Ising model on the bcc lattice, with J₁, J₂, J₄, J₅ and h

The infinite bcc lattice consists of the integer points (x, y, z) with all three coordinates even or all odd, with metric R² = x² + y² + z². Each site has a spin σ = ±1, and H = Σ J σᵢσⱼ − Σ h σᵢ, counting each pair once, with couplings labelled by symmetry class.

class | R² | example | pairs per site
1 | 3 | (0,0,0) to (1,1,1) | 4
2 | 4 | (0,0,0) to (2,0,0) | 3
4 | 11 | (0,0,0) to (3,1,1) | 12
5 | 12 | (0,0,0) to (2,2,2) | 4

Bound the ground-state energy per site, E₀, for (J₁, J₂, J₄, J₅, h) = (3, 2, 1, 1, 33), (3, 2, 1, 2, 6), (6, −3, −1, 1, 10), (−6, −4, 3, 3, 1) and (12, 11, 2, −6, 125).

With spatial averages M = ⟨σ⟩ and C = ⟨σᵢσⱼ⟩, the energy per site is E = 4J₁C₁ + 3J₂C₂ + 12J₄C₄ + 4J₅C₅ − hM. An inequality that holds in every state of a small cluster can be averaged over all the cluster's symmetry images. That makes it a linear constraint on these moments in any configuration, periodic or not. Below, a, b, c, … are the values on a cluster's sites, in order, and brackets give the classes of their pairs. Each step adds a constraint that the last optimum violates, and minimizes E again. The steps were picked from a wider search, with the final certificate known.

For (3, 2, 1, 1, 33), E = −33M + 12C₁ + 6C₂ + 12C₄ + 4C₅. Term by term, E ≥ −67 at the moments (M, C₁, C₂, C₄, C₅) = (1, −1, −1, −1, −1).
On the pair a (0,0,0), b (3,1,1) [in class 4], L₁ = ⟨(1−a)(1−b)⟩ = 1 − 2M + C₄ ≥ 0. It was −2 at the last optimum; now linear programming gives E ≥ −43 at (1, −1, −1, 1, −1).
On (0,0,0), (2,0,0) [in class 2], L₂ = ⟨(1−a)(1−b)⟩ = 1 − 2M + C₂ ≥ 0. It was −2; now E ≥ −34 at (0, −1, −1, −1, −1).
On the triangle a (0,0,0), b (0,2,0), c (3,1,1) [ab in class 2; ac, bc in 4], ⟨(a+b+c)²⟩ = 3 + 2C₂ + 4C₄ ≥ 1, as the sum is odd, so L₃ = 1 + C₂ + 2C₄ ≥ 0. It was −2; now E ≥ −33 at (1/3, −1, −1/3, −1/3, −1).
On (0,0,0), (1,1,1) [in class 1], L₄ = ⟨(1−a)(1−b)⟩ = 1 − 2M + C₁ ≥ 0. It was −2/3; now E ≥ −25 at (1/3, −1/3, −1/3, −1/3, −1).
On (0,0,0), (2,2,2) [in class 5], L₅ = ⟨(1−a)(1−b)⟩ = 1 − 2M + C₅ ≥ 0. It was −2/3; now E ≥ −67/3 at (1/3, −1/3, −1/3, −1/3, −1/3).
On a (−1,−1,−1), b (0,0,0), c (2,0,0), d (1,1,1) [ab, bd, cd in 1; bc in 2; ac in 4; ad in 5], ⟨(a+b+c+d−1)²⟩ = 5 − 8M + 6C₁ + 2C₂ + 2C₄ + 2C₅ ≥ 1, so L₆ = 2 − 4M + 3C₁ + C₂ + C₄ + C₅ ≥ 0. It was −4/3; now E ≥ −17 at (1/3, −1/3, −1/3, −1/3, 1).
On the tetrahedron a (3,1,−1), b (0,0,0), c (0,2,0), d (3,1,1) [ad, bc in 2; ab, ac, bd, cd in 4], ⟨(a+b+c+d−1)²⟩ = 5 − 8M + 4C₂ + 8C₄ ≥ 1, so L₇ = 1 − 2M + C₂ + 2C₄ ≥ 0. It was −2/3; now E ≥ −33/2 at (1/2, 0, 0, 0, 0).
The certificate is E + 33/2 = (13/2)L₁ + (5/4)L₂ + 4L₆ + (3/4)L₇, in which no term is negative. From above, a search of periodic cells suggests σ = −1 only where x + y + z ≡ 0 mod 4 (4-site cell, D0₃ order). Per cell 8 of 16, 6 of 12, 24 of 48 and 8 of 16 pairs are antiparallel, which matches the optimum, so E₀ = −33/2.
Relative to the ordering energy (a uniformly random configuration’s energy minus this one’s), 33/2, the gap went 306%, 161%, 106%, 100%, 52%, 35%, 3.0%, 0, and dropping one constraint reopens it to 6.7% (L₁), 33% (L₆) or 3.0% (L₇). Dropping just L₂ costs nothing. For general couplings the multipliers are (16J₅ + h − 8J₁ − 6J₂)/2 on L₁, (6J₂ + 8J₅ + h − 8J₁ − 24J₄)/4 on L₂, 4J₁ − 12J₅ on L₄, 4J₅ on L₆ and (8J₁ + 6J₂ + 24J₄ − 24J₅ − h)/4 on L₇. Varying J₂ alone, the proof holds for 3/2 ≤ J₂ ≤ 25/6. Above 25/6 the structure is beaten by σ = −1 only where x + y + z ≡ 0, 1 mod 4 (4-site cell, B32 order), with moments (0, 0, −1, 0, −1).

For (3, 2, 1, 2, 6), E = −6M + 12C₁ + 6C₂ + 12C₄ + 8C₅. With L₁ to L₇, E ≥ −23 at (−1/2, −1, 1, −1, −1).
On (0,0,0), (1,1,1), (2,2,2) [ab, bc in 1; ac in 5], (a+b+c)² ≥ 1 gives L₈ = 1 + 2C₁ + C₅ ≥ 0. It was −2; now E ≥ −14 at (0, 0, −1, 0, −1).
The certificate is E + 14 = 5L₃ + 2L₅ + L₇ + 6L₈. Take σ = −1 only where x + y + z ≡ 0, 1 mod 4 (4-site cell, B32 order). Per cell 8 of 16, 12 of 12, 24 of 48 and 16 of 16 pairs are antiparallel, which matches the optimum, so E₀ = −14.
Relative to the ordering energy, 14, the gap went 64%, 0, and dropping one constraint reopens it to 43% (L₃), 2.0% (L₇) or 64% (L₈). Dropping just L₅ costs nothing. The simpler choice of σ = −1 only where x ≡ 0 mod 2 (2-site cell, B2 order) has moments (0, −1, 1, −1, 1), so the certificate's nonzero term is L₅ = 2, and it lies 2·2 = 4 above the lower bound.

For (6, −3, −1, 1, 10), E = −10M + 24C₁ − 9C₂ − 12C₄ + 4C₅. With L₁ to L₈, E ≥ −41 at (0, −1, 1, 1, 1).
On (−2,0,0), (0,0,0), (1,1,1) [bc in 1; ab in 2; ac in 4], (b+c−a)² ≥ 1 gives L₉ = 1 + C₁ − C₂ − C₄ ≥ 0. It was −2; now E ≥ −23 at (0, −1, −1, 1, 1).
On (−2,0,0), (1,1,1), (0,2,2) [bc in 1; ab in 4; ac in 5], (b+c−a)² ≥ 1 gives L₁₀ = 1 + C₁ − C₄ − C₅ ≥ 0. It was −2; now E ≥ −65/3 at (1/3, −1/3, −1/3, 1, −1/3).
On (1,3,−1), (0,0,0), (3,1,1) [ab, bc in 4; ac in 5], (a−b+c)² ≥ 1 gives L₁₁ = 1 − 2C₄ + C₅ ≥ 0. It was −4/3; now E ≥ −41/2 at (1/4, −1/2, 0, 1/2, 0).
On the tetrahedron a (0,0,0), b (2,0,0), c (1,−1,1), d (1,1,1) [ac, ad, bc, bd in 1; ab, cd in 2], ⟨(a+b+c+d−1)²⟩ = 5 − 8M + 8C₁ + 4C₂ ≥ 1, so L₁₂ = 1 − 2M + 2C₁ + C₂ ≥ 0. It was −1/2; now E ≥ −59/3 at (1/3, −1/3, 1/3, 1/3, −1/3).
On a (1,1,−1), b (−2,0,0), c (0,0,0), d (1,−1,1), e (0,2,2) [ac, cd in 1; bc in 2; ad, ce in a further class 3, with R² = 8; ab, ae, bd, de in 4; be in 5], ⟨(a−b+c+d−e)²⟩ = 5 + 4C₁ − 2C₂ − 8C₄ + 2C₅ ≥ 1, so L₁₃ = 2 + 2C₁ − C₂ − 4C₄ + C₅ ≥ 0. It was −2/3; now E ≥ −135/7 at (2/7, −3/7, 3/7, 1/7, −1/7).
On a (1,1,−1), b (0,−2,0), c (0,0,0), d (2,0,0), e (3,−1,1), f (1,1,1) [ac, ad, cf, de, df in 1; af, bc, cd in 2; bd, ef in 3; ab, be, bf, ce in 4; ae in 5], ⟨(a−b+c+d+e+f−1)²⟩ = 7 − 8M + 10C₁ + 2C₂ − 4C₄ + 2C₅ ≥ 1, so L₁₄ = 3 − 4M + 5C₁ + C₂ − 2C₄ + C₅ ≥ 0. It was −2/7; now E ≥ −19 at (1/3, −1/3, 5/9, 1/9, −1/3).
The certificate is E + 19 = 3L₄ + 3L₈ + 10L₉ + L₁₄. Take σ = −1 only where z ≡ 0 mod 3 (3-site cell, C11b order). Per cell 8 of 12, 2 of 9, 16 of 36 and 8 of 12 pairs are antiparallel, which matches the optimum, so E₀ = −19.
Relative to the ordering energy, 19, the gap went 116%, 21%, 14%, 7.9%, 3.5%, 1.5%, 0, and dropping one constraint reopens it to 16% (L₈), 33% (L₉) or 1.5% (L₁₄). Dropping just L₄ costs nothing. For general couplings the multipliers are (16J₄ + 32J₅ + 5h − 16J₁ − 16J₂)/6 on L₄, 4J₄ + 4J₅ − J₂ on L₈, (8J₁ − 4J₂ + 4J₄ − 16J₅ − h)/3 on L₉, (16J₅ + h − 8J₁ − 2J₂ − 16J₄)/6 on L₁₃ and (8J₁ + 8J₂ − 8J₄ − 16J₅ − h)/6 on L₁₄. Varying J₄ alone, the proof holds for −7/4 ≤ J₄ ≤ −1.

For (−6, −4, 3, 3, 1), E = −M − 24C₁ − 12C₂ + 36C₄ + 12C₅. With L₁ to L₁₄, E ≥ −84 at (0, 1, 1, −1, −1).
On the sites of L₉, (a−b+c)² ≥ 1 gives L₁₅ = 1 − C₁ − C₂ + C₄ ≥ 0. It was −2; now E ≥ −44 at (0, 1, −1/3, −1/3, −1).
On the sites of L₈, (a−b+c)² ≥ 1 gives L₁₆ = 1 − 2C₁ + C₅ ≥ 0. It was −2; now E ≥ −40 at (0, 0, 1/3, −2/3, −1).
On the sites of L₁₃, ⟨(a+b−c+d+e)²⟩ = 5 − 4C₁ − 2C₂ + 8C₄ + 2C₅ ≥ 1, so L₁₇ = 2 − 2C₁ − C₂ + 4C₄ + C₅ ≥ 0. It was −2; now E ≥ −24 at (0, 0, 1, 0, −1).
On the tetrahedron a (2,2,0), b (2,0,0), c (0,0,0), d (0,0,2) [ab, bc, cd in 2; da in 5], one of a = b, b = c, c = d, d ≠ a must fail. Their failure rates obey 3(1 − C₂)/2 + (1 + C₅)/2 ≥ 1, or L₁₈ = 2 − 3C₂ + C₅ ≥ 0. It was −2; now E ≥ −23 at (1/3, 1/3, 5/9, −1/9, −1/3).
On a (0,0,0), b (2,0,0), c (0,2,0), d (−1,−1,1), e (1,1,1), f (1,1,3) [ad, ae, be, ce in 1; ab, ac, ef in 2; bc, de in 3; af, bd, bf, cd, cf in 4; df in 5], ⟨(b+c+d+f−a−e−1)²⟩ = 7 − 4M − 4C₁ − 6C₂ + 6C₄ + 2C₅ ≥ 1, so L₁₉ = 3 − 2M − 2C₁ − 3C₂ + 3C₄ + C₅ ≥ 0. It was −2/3; now E ≥ −68/3 at (0, 1/3, 5/9, −1/9, −1/3).
The certificate is E + 68/3 = (5/6)L₁₅ + (8/3)L₁₆ + (101/12)L₁₇ + (5/12)L₁₈ + (1/2)L₁₉. Take σ = −1 only where z ≡ 0, 1, 2 mod 6 (6-site cell). Per cell 8 of 24, 4 of 18, 40 of 72 and 16 of 24 pairs are antiparallel, which matches the optimum, so E₀ = −68/3.
Relative to the ordering energy, 68/3, the gap went 271%, 94%, 76%, 5.9%, 1.5%, 0, and dropping one constraint reopens it to 3.7% (L₁₅), 17% (L₁₆), 74% (L₁₇), 3.7% (L₁₈) or 1.5% (L₁₉). As M = (1/2)L₁₅ + (1/4)L₁₇ + (1/4)L₁₈ − (1/2)L₁₉, any configuration within ε of E₀ has −ε ≤ M ≤ (3/5)ε.

For (12, 11, 2, −6, 125), E = −125M + 48C₁ + 33C₂ + 24C₄ − 24C₅. With L₁ to L₁₉, E ≥ −173/2 at (1/2, 0, 0, 0, 1).
On a (2,0,0), b (0,2,0), c (2,2,0), d (1,−1,1), e (−1,1,1), f (1,1,1), g (0,0,2) [ad, af, be, bf, cf, dg, eg, fg in 1; ac, bc, df, ef in 2; ab, ag, bg, de in 3; ae, bd, cd, ce in 4; cg in 5], ⟨(a+b+2c+d+e+f−g−3)²⟩ = 19 − 36M + 6C₁ + 12C₂ + 12C₄ − 4C₅ ≥ 1, so L₂₀ = 9 − 18M + 3C₁ + 6C₂ + 6C₄ − 2C₅ ≥ 0. It was −2; now E ≥ −236/3 at (1/3, −1/3, 1/3, −1/3, 1).
On a (1,1,−1), b (0,0,0), c (2,0,0), d (0,2,0), e (1,−1,1), f (−1,1,1), g (1,1,1), k (0,0,2), l (2,2,2), add these lines, whose means follow the arrows:
  5l − 3(a + c + d + e + f + g + k) − 8b → −24M
  3(ab + be + bf) + 2bg + ac + ad + ce + cg + df + dg + ek + fk + gk − gl → 19C₁
  3(bc + bd + bk) + ag + eg + fg → 12C₂
  ak + cf + de − 2(al + el + fl) → −3C₄
  −6bl → −6C₅
  ae + af + cd + ck + dk + ef − 2(cl + dl + kl) → 0, in class 3
Over 2⁹ states the least sum is −14, so L₂₁ = 14 − 24M + 19C₁ + 12C₂ − 3C₄ − 6C₅ ≥ 0. It was −4/3; now E ≥ −151/2 at (1/2, 0, 1/3, 0, 1).
The certificate is E + 151/2 = (213/8)L₁ + (5/8)L₄ + (3/4)L₂₀ + (19/8)L₂₁ + (33/4)(1 − C₅). Take σ = −1 only at (0,0,0), with periods (0,2,0), (2,0,2), (2,0,−2) (4-site cell). Per cell 8 of 16, 4 of 12, 24 of 48 and 0 of 16 pairs are antiparallel, which matches the optimum, so E₀ = −151/2.
Relative to the ordering energy, 151/2, the gap went 15%, 4.2%, 0, and dropping one constraint reopens it to 2.5% (L₁), 1.2% (L₂₀) or 4.2% (L₂₁). Dropping just L₄ costs nothing. The simpler choice of σ = −1 only where x ≡ 0 mod 2 (2-site cell, B2 order) has moments (0, −1, 1, −1, 1), so the certificate's nonzero terms are L₂₀ = 4 and L₂₁ = 4, and it lies (3/4)·4 + (19/8)·4 = 25/2 above the lower bound.

The searches whose results were kept took 1 s.